H₅⁴⁺ as a regular pentagon: a lower bound from the local energy of a combination of Slater functions

An electron moves around these fixed nuclei, with positions (x, y, z) in bohr:
  1: charge 1 at (1.02, 0, 0)
  2: charge 1 at (0.32, 0.97, 0)
  3: charge 1 at (−0.83, 0.6, 0)
  4: charge 1 at (−0.83, −0.6, 0)
  5: charge 1 at (0.32, −0.97, 0)
E is the ground-state energy. In atomic units, without the constant repulsion between the nuclei, H = −∇²/2 + V, where V is the sum over the nuclei of −(charge)/(distance from the nucleus). Write Δ for ∇².
A variational calculation with many Gaussians gives E ≈ −3.5699 (computed). The task is to prove a lower bound without a basis set.

Terms that are alike share a coefficient, and are written as sums:
  Σ is over all the nuclei
  Σ_K is over the pairs (1, 2), (1, 5), (2, 3), (3, 4) and (4, 5), 1.2 apart
Inside a sum, a is the electron's distance from the first nucleus and b from the second. So |∇a| = 1 and Δa = 2/a, and c = ∇a·∇b is the cosine of the angle between the directions to the two nuclei. Also r² = x² + y² + z².

For a positive function P, which may have cusps but no kink across a surface, the local energy of φ = P is
  W = Hφ/φ = V − ΔP/(2P).
For any state ψ, integration by parts gives ⟨ψ|H − W|ψ⟩ = ∫|∇ψ − ψ∇φ/φ|²/2 ≥ 0, so E ≥ inf W (Barta's inequality). If P is a linear combination of fixed functions, W ≥ a given bound is one linear constraint on the coefficients for each point, so the best bound comes from linear programs, and needs no integrals. Only a few constraints are active. Adding a multiple of f to P changes W at the rate ((V − W)f − Δf/2)/P. The sum of these rates, weighted by the active constraints' Lagrange multipliers, is the rate at which the best bound starts to change, so it gives the coefficient's sign. The exception is an f that outgrows P far away, as a negative coefficient would then make P negative. Limits are for ε → 0⁺. Where W diverges, the constraint is that its leading coefficient is not negative, and the rates are those of that coefficient. The rates use the printed coefficients. Multipliers and optimized values are only computed. The multipliers add up to 1, apart from those where W diverges, and negligible ones are left out. “Proved” means that P > 0 and W ≥ the bound were verified for all configurations by interval arithmetic on boxes, with 1/r as a coordinate far away, and with each pole bounded through its coefficient. Proved bounds are rounded down, and the gaps and their percentages come from the bounds and E as printed.

Far away, W tends to −k²/2 if P falls off as exp(−kr), so the bound can only approach E if k ≤ √(−2E) ≈ 2.67. Start with equal orbitals on all the nuclei, P = Σ(exp(−2.3a)). At a nucleus, W has a pole with coefficient 2.3/P minus the charge. For one nucleus of each kind:
  nucleus 1: P ≈ 1.151, coefficient 0.998
No pole is negative, and E ≥ −5.29 is proved, which leaves a gap of 1.7 to the computed E. W is lowest at (0, 0, 0), 1.0 from nuclei 1, 2, 3, 4 and 5, which is constraint (1).

Each new term comes from a scan of simple ones, with exponents and constants sized from the variational calculation. Every candidate in turn is added, with all the coefficients roughly optimized, and is set aside if that fails or makes them very large. One of the rest is picked by how close its bound comes to the computed E, with a penalty for a long formula. The other candidates shown are sampled afterwards, favouring those that gain, but leaving out any that beat it or nearly tie. Pairs of the candidates shown are tried too, though some may be skipped. A pair is kept only if it looks clearly better than those tried that include the term picked and have no tiny coefficient. The search also tries dropping a term that it added earlier. These tries are reported only when they are adopted.

Round 1. About 40 candidates are tried for a term βf, including these:
  f = z² exp(−4√(3 + r²)), Δf = (2 + 16r²z²/(3 + r²) + 4r²z²/((3 + r²)√(3 + r²)) − 28z²/√(3 + r²)) exp(−4√(3 + r²)).
  f = Σ_K((a + b)² exp(−1.15a − 1.15b)), Δf = Σ_K((4(a + b)/a − 2.3(a + b)²/a + 4(a + b)/b − 2.3(a + b)²/b + 4(1 + c) − 9.2(1 + c)(a + b) + 2.645(1 + c)(a + b)²) exp(−1.15a − 1.15b)). It outgrows P far away, so β ≥ 0.
  f = Σ_K((a − b)² exp(−1.15a − 1.15b)), Δf = Σ_K((4(a − b)/a − 2.3(a − b)²/a − 4(a − b)/b − 2.3(a − b)²/b + 4(1 − c) + 2.645(1 + c)(a − b)²) exp(−1.15a − 1.15b)).
  f = Σ(exp(−2.3a)/(3 + a)), Δf = Σ((−4.6/(a(3 + a)) + 5.29/(3 + a) − 2/(a(3 + a)²) + 4.6/(3 + a)² + 2/(3 + a)³) exp(−2.3a)).
  f = Σ_K((a − b) exp(−2.3a) + (b − a) exp(−2.3b)), Δf = Σ_K((2/a − 4.6(a − b)/a − 2/b + 4.6(c − 1) + 5.29(a − b)) exp(−2.3a) + (−2/a + 2/b − 4.6(b − a)/b + 4.6(c − 1) + 5.29(b − a)) exp(−2.3b)).
  f = Σ_K((a² − b²) exp(−4a) + (b² − a²) exp(−4b)), Δf = Σ_K((−24a + 8b²/a + 16a² − 16b² + 16bc) exp(−4a) + (8a²/b − 24b − 16a² + 16ac + 16b²) exp(−4b)).
  f = exp(−4√(3 + r²)), Δf = (16r²/(3 + r²) + 4r²/((3 + r²)√(3 + r²)) − 12/√(3 + r²)) exp(−4√(3 + r²)).
With all the coefficients optimized again:
  f | rate at (1) | best β | bound
  z² exp(−4√(3 + r²)) | −0.0021 | −64 | −5.16
  Σ_K((a + b)² exp(−1.15a − 1.15b)) | 5.5 | 0.26 | −4.72
  Σ_K((a − b)² exp(−1.15a − 1.15b)) | −1.4 | −0.84 | −4.12
  Σ(exp(−2.3a)/(3 + a)) | −0.097 | −2.3 | −4.79
  Σ_K((a − b) exp(−2.3a) + (b − a) exp(−2.3b)) | 3.2 | 0.23 | −4.57
  Σ_K((a² − b²) exp(−4a) + (b² − a²) exp(−4b)) | 2.0 | 0.13 | −5.02
  exp(−4√(3 + r²)) | 0.0079 | 470 | −4.18
Keep Σ_K((a − b)² exp(−1.15a − 1.15b)), so that P = Σ(exp(−2.3a)) + β Σ_K((a − b)² exp(−1.15a − 1.15b)).
With β = −0.84, E ≥ −4.13 is proved, which leaves a gap of 0.56.

Round 2. About 35 candidates are tried for a term γf, including these:
  f = exp(−2.3√(1 + r²)), Δf = (5.29r²/(1 + r²) + 2.3r²/((1 + r²)√(1 + r²)) − 6.9/√(1 + r²)) exp(−2.3√(1 + r²)).
  f = Σ(exp(−2.3a)/(3 + a)).
  f = exp(−2.3√(3 + r²)), Δf = (5.29r²/(3 + r²) + 2.3r²/((3 + r²)√(3 + r²)) − 6.9/√(3 + r²)) exp(−2.3√(3 + r²)).
  f = Σ_K(ab exp(−3a − 3b)), Δf = Σ_K((2a/b + 2b/a − 6a(2 + c) − 6b(2 + c) + 2c + 18ab(1 + c)) exp(−3a − 3b)).
With all the coefficients optimized again:
  f | best γ | bound
  exp(−2.3√(1 + r²)) | 1.2 | −3.83
  Σ(exp(−2.3a)/(3 + a)) | 0.73 | −4.10
  exp(−2.3√(3 + r²)) | 12 | −3.93
  Σ_K(ab exp(−3a − 3b)) | −3.9 | −4.07
Keep exp(−2.3√(1 + r²)), so that P = Σ(exp(−2.3a)) + β Σ_K((a − b)² exp(−1.15a − 1.15b)) + γ exp(−2.3√(1 + r²)).
With γ = 1.2 and β = −0.7, E ≥ −3.84 is proved, which leaves a gap of 0.27.
At the optimum, the active constraints are:
  (1) (0.79, 0, 0.43), 0.49 from nucleus 1: multiplier 0.97
  (2) (0.2, 0, 0.7), 1.1 from nucleus 1: multiplier 0.03

Round 3. About 35 candidates are tried for a term δf, including these:
  f = Σ_K((a − b) exp(−2.3a) + (b − a) exp(−2.3b)).
  f = Σ_K(ab exp(−3a − 3b)).
  f = Σ_K((a + b) exp(−1.15a − 1.15b)), Δf = Σ_K((2/a − 2.3(a + b)/a + 2/b − 2.3(a + b)/b − 4.6(1 + c) + 2.645(1 + c)(a + b)) exp(−1.15a − 1.15b)). It outgrows P far away, so δ ≥ 0.
  f = Σ(exp(−2.3a)/(3 + a)).
  f = Σ(exp(−6a)), Δf = Σ((36 − 12/a) exp(−6a)).
  f = Σ(exp(−2.3a)/(1 + a)), Δf = Σ((−4.6/(a(1 + a)) + 5.29/(1 + a) − 2/(a(1 + a)²) + 4.6/(1 + a)² + 2/(1 + a)³) exp(−2.3a)).
  f = Σ(a exp(−2.3a)), Δf = Σ((2/a − 9.2 + 5.29a) exp(−2.3a)). It outgrows P far away, so δ ≥ 0.
With all the coefficients optimized again:
  f | rates at (1), (2) | weighted sum | best δ | bound
  Σ_K((a − b) exp(−2.3a) + (b − a) exp(−2.3b)) | 1.2, 1.8 | 1.2 | 0.18 | −3.687
  Σ_K(ab exp(−3a − 3b)) | 0.030, −0.040 | 0.028 | 1.9 | −3.807
  Σ_K((a + b) exp(−1.15a − 1.15b)) | 0.11, 0.77 | 0.13 | no gain (meaning under about 1% of what is left to gain)
  Σ(exp(−2.3a)/(3 + a)) | −0.026, −0.26 | −0.033 | −0.47 | −3.822
  Σ(exp(−6a)) | −0.89, −0.13 | −0.87 | −0.051 | −3.792
  Σ(exp(−2.3a)/(1 + a)) | −0.28, −0.67 | −0.29 | −0.12 | −3.807
  Σ(a exp(−2.3a)) | 0.17, 0.22 | 0.17 | no gain
Keep Σ_K((a − b) exp(−2.3a) + (b − a) exp(−2.3b)), so that P = Σ(exp(−2.3a)) + β Σ_K((a − b)² exp(−1.15a − 1.15b)) + γ exp(−2.3√(1 + r²)) + δ Σ_K((a − b) exp(−2.3a) + (b − a) exp(−2.3b)).
With δ = 0.18, γ = 4 and β = −0.068, E ≥ −3.689 is proved, which leaves a gap of 0.12.
At the optimum, the active constraints are:
  (1) (0.78, 0, 0.55), 0.60 from nucleus 1: multiplier 0.76
  (2) (0.7, 0.4, 0.6), 0.79 from nucleus 1: multiplier 0.24
  (3) (0.32 + ε, 0.97, 0), on nucleus 2: the coefficient of 1/ε in W, multiplier 0.23

Round 4. So far k = 2.3. Try other values in P = Σ(exp(−ka)) + β Σ_K((a − b)² exp(−0.5ka − 0.5kb)) + γ exp(−k√(1 + r²)) + δ Σ_K((a − b) exp(−ka) + (b − a) exp(−kb)), optimizing the coefficients for each:
  k = 1.9: −3.990
  k = 2.1: −3.804
  k = 2.3: −3.687
  k = 2.5: −3.826
  k = 2.6: −3.962
So k stays at 2.3.

Round 5. About 35 candidates are tried for a term ηf, including these:
  f = exp(−4√(1 + r²)), Δf = (16r²/(1 + r²) + 4r²/((1 + r²)√(1 + r²)) − 12/√(1 + r²)) exp(−4√(1 + r²)).
  f = Σ(a² exp(−4a)), Δf = Σ((6 − 24a + 16a²) exp(−4a)).
  f = Σ(exp(−2.3a)/(1 + a)).
  f = Σ(exp(−6a)).
  f = Σ_K(exp(−2.3b)/(1 + a) + exp(−2.3a)/(1 + b)), Δf = Σ_K((−4.6/(a(1 + b)) + 5.29/(1 + b) − 2/(b(1 + b)²) + 4.6c/(1 + b)² + 2/(1 + b)³) exp(−2.3a) + (−4.6/(b(1 + a)) + 5.29/(1 + a) − 2/(a(1 + a)²) + 4.6c/(1 + a)² + 2/(1 + a)³) exp(−2.3b)).
  f = Σ_K(ab exp(−2a − 2b)), Δf = Σ_K((2a/b + 2b/a − 8a − 8b + 2c + 8ab − 4ac − 4bc + 8abc) exp(−2a − 2b)).
With all the coefficients optimized again:
  f | rates at (1), (2), (3) | weighted sum | best η | bound
  exp(−4√(1 + r²)) | −0.0070, −0.0070, −0.0040 | −0.0079 | −3.5 | −3.669
  Σ(a² exp(−4a)) | 0.12, 0.11, −0.032 | 0.11 | 0.21 | −3.679
  Σ(exp(−2.3a)/(1 + a)) | −0.43, −0.54, 2.7 | 0.16 | 0.025 | −3.684
  Σ(exp(−6a)) | −0.50, −0.32, 6.0 | 0.92 | 0.0077 | −3.683
  Σ_K(exp(−2.3b)/(1 + a) + exp(−2.3a)/(1 + b)) | −0.344, −0.470, 1.35 | −0.064 | −0.054 | −3.686
  Σ_K(ab exp(−2a − 2b)) | 0.084, 0.10, −0.27 | 0.026 | 0.32 | −3.683
Keep exp(−4√(1 + r²)), so that P = Σ(exp(−2.3a)) + β Σ_K((a − b)² exp(−1.15a − 1.15b)) + γ exp(−2.3√(1 + r²)) + δ Σ_K((a − b) exp(−2.3a) + (b − a) exp(−2.3b)) + η exp(−4√(1 + r²)).
With η = −3, δ = 0.18, γ = 4.3 and β = −0.067, E ≥ −3.671 is proved, which leaves a gap of 0.10.
At the optimum, the active constraints are:
  (1) (0.64, 0, 0.33), 0.50 from nucleus 1: multiplier 0.87
  (2) (0.6, 0.4, 0.4), 0.70 from nucleus 1: multiplier 0.13
  (3) (0.32 + ε, 0.97, 0), on nucleus 2: the coefficient of 1/ε in W, multiplier 0.31

Round 6. About 35 candidates are tried for a term ζf, including these:
  f = Σ_K(ab exp(−1.15a − 1.15b)), Δf = Σ_K((2a/b + 2b/a − 2.3a(2 + c) − 2.3b(2 + c) + 2c + 2.645ab(1 + c)) exp(−1.15a − 1.15b)). It outgrows P far away, so ζ ≥ 0.
  f = Σ_K(exp(−2.3b)/(3 + a) + exp(−2.3a)/(3 + b)), Δf = Σ_K((−4.6/(a(3 + b)) + 5.29/(3 + b) − 2/(b(3 + b)²) + 4.6c/(3 + b)² + 2/(3 + b)³) exp(−2.3a) + (−4.6/(b(3 + a)) + 5.29/(3 + a) − 2/(a(3 + a)²) + 4.6c/(3 + a)² + 2/(3 + a)³) exp(−2.3b)).
  f = Σ_K(ab exp(−2a − 2b)).
  f = exp(−2.3√(3 + r²)).
With all the coefficients optimized again:
  f | rates at (1), (2), (3) | weighted sum | best ζ | bound
  Σ_K(ab exp(−1.15a − 1.15b)) | −0.41, −0.025, −0.93 | −0.65 | no gain
  Σ_K(exp(−2.3b)/(3 + a) + exp(−2.3a)/(3 + b)) | −0.15, −0.24, 0.67 | 0.046 | 0.60 | −3.653
  Σ_K(ab exp(−2a − 2b)) | 0.048, 0.099, −0.27 | −0.029 | −0.13 | −3.665
  exp(−2.3√(3 + r²)) | −0.0010, 0.0039, −0.012 | −0.0041 | −9.4 | −3.642
Keep exp(−2.3√(3 + r²)), so that P = Σ(exp(−2.3a)) + β Σ_K((a − b)² exp(−1.15a − 1.15b)) + γ exp(−2.3√(1 + r²)) + δ Σ_K((a − b) exp(−2.3a) + (b − a) exp(−2.3b)) + η exp(−4√(1 + r²)) + ζ exp(−2.3√(3 + r²)).
With ζ = −10, η = −11.8, δ = 0.17, γ = 8 and β = −0.098, E ≥ −3.644 is proved, which leaves a gap of 0.074.
At the optimum, the active constraints are:
  (1) (0.57, 0, 0), 0.45 from nucleus 1: multiplier 0.51
  (2) (1.04, 0, 0.78), 0.78 from nucleus 1: multiplier 0.25
  (3) (0.9, 0.6, 0.9), 1.1 from nuclei 1 and 2: multiplier 0.24
  (4) (0.32 + ε, 0.97, 0), on nucleus 2: the coefficient of 1/ε in W, multiplier 0.26

Round 7. About 30 candidates are tried for a term κf, including these:
  f = Σ(exp(−4a)), Δf = Σ((16 − 8/a) exp(−4a)).
  f = Σ(exp(−2.3a)/(3 + a)).
  f = Σ_K(b² exp(−2.3a) + a² exp(−2.3b)), Δf = Σ_K((6 − 4.6b²/a + 5.29b² − 9.2bc) exp(−2.3a) + (6 − 4.6a²/b + 5.29a² − 9.2ac) exp(−2.3b)). It outgrows P far away, so κ ≥ 0.
  f = z² exp(−4√(1 + r²)), Δf = (2 + 16r²z²/(1 + r²) + 4r²z²/((1 + r²)√(1 + r²)) − 28z²/√(1 + r²)) exp(−4√(1 + r²)).
  f = Σ_K((a² − b²) exp(−4a) + (b² − a²) exp(−4b)).
  f = Σ(exp(−6a)).
With all the coefficients optimized again:
  f | rates at (1), (2), (3), (4) | weighted sum | best κ | bound
  Σ(exp(−4a)) | −0.49, −0.52, −0.42, 3.5 | 0.43 | 0.0071 | −3.639
  Σ(exp(−2.3a)/(3 + a)) | −0.153, −0.0970, −0.132, 0.606 | 0.024 | 0.14 | −3.639
  Σ_K(b² exp(−2.3a) + a² exp(−2.3b)) | −5.5, 1.1, 1.5, 3.8 | −1.2 | no gain
  z² exp(−4√(1 + r²)) | −0.012, 0.0031, 0.0039, 0 | −0.0044 | −9.7 | −3.607
  Σ_K((a² − b²) exp(−4a) + (b² − a²) exp(−4b)) | 3.08, 1.35, 1.12, −10.3 | −0.50 | −0.012 | −3.636
  Σ(exp(−6a)) | −0.61, −0.32, −0.13, 5.9 | 1.1 | 0.0031 | −3.640
Keep z² exp(−4√(1 + r²)), so that P = Σ(exp(−2.3a)) + β Σ_K((a − b)² exp(−1.15a − 1.15b)) + γ exp(−2.3√(1 + r²)) + δ Σ_K((a − b) exp(−2.3a) + (b − a) exp(−2.3b)) + η exp(−4√(1 + r²)) + ζ exp(−2.3√(3 + r²)) + κz² exp(−4√(1 + r²)).
With κ = −10, ζ = −14, η = −24.2, δ = 0.174, γ = 12.04 and β = −0.027, E ≥ −3.608 is proved, which leaves a gap of 0.038.

In all, P = Σ(exp(−2.3a)) − 0.027 Σ_K((a − b)² exp(−1.15a − 1.15b)) + 12.04 exp(−2.3√(1 + r²)) + 0.174 Σ_K((a − b) exp(−2.3a) + (b − a) exp(−2.3b)) − 24.2 exp(−4√(1 + r²)) − 14 exp(−2.3√(3 + r²)) − 10z² exp(−4√(1 + r²))
gives E ≥ −3.608. The gap is 1.1% of the binding energy, −E.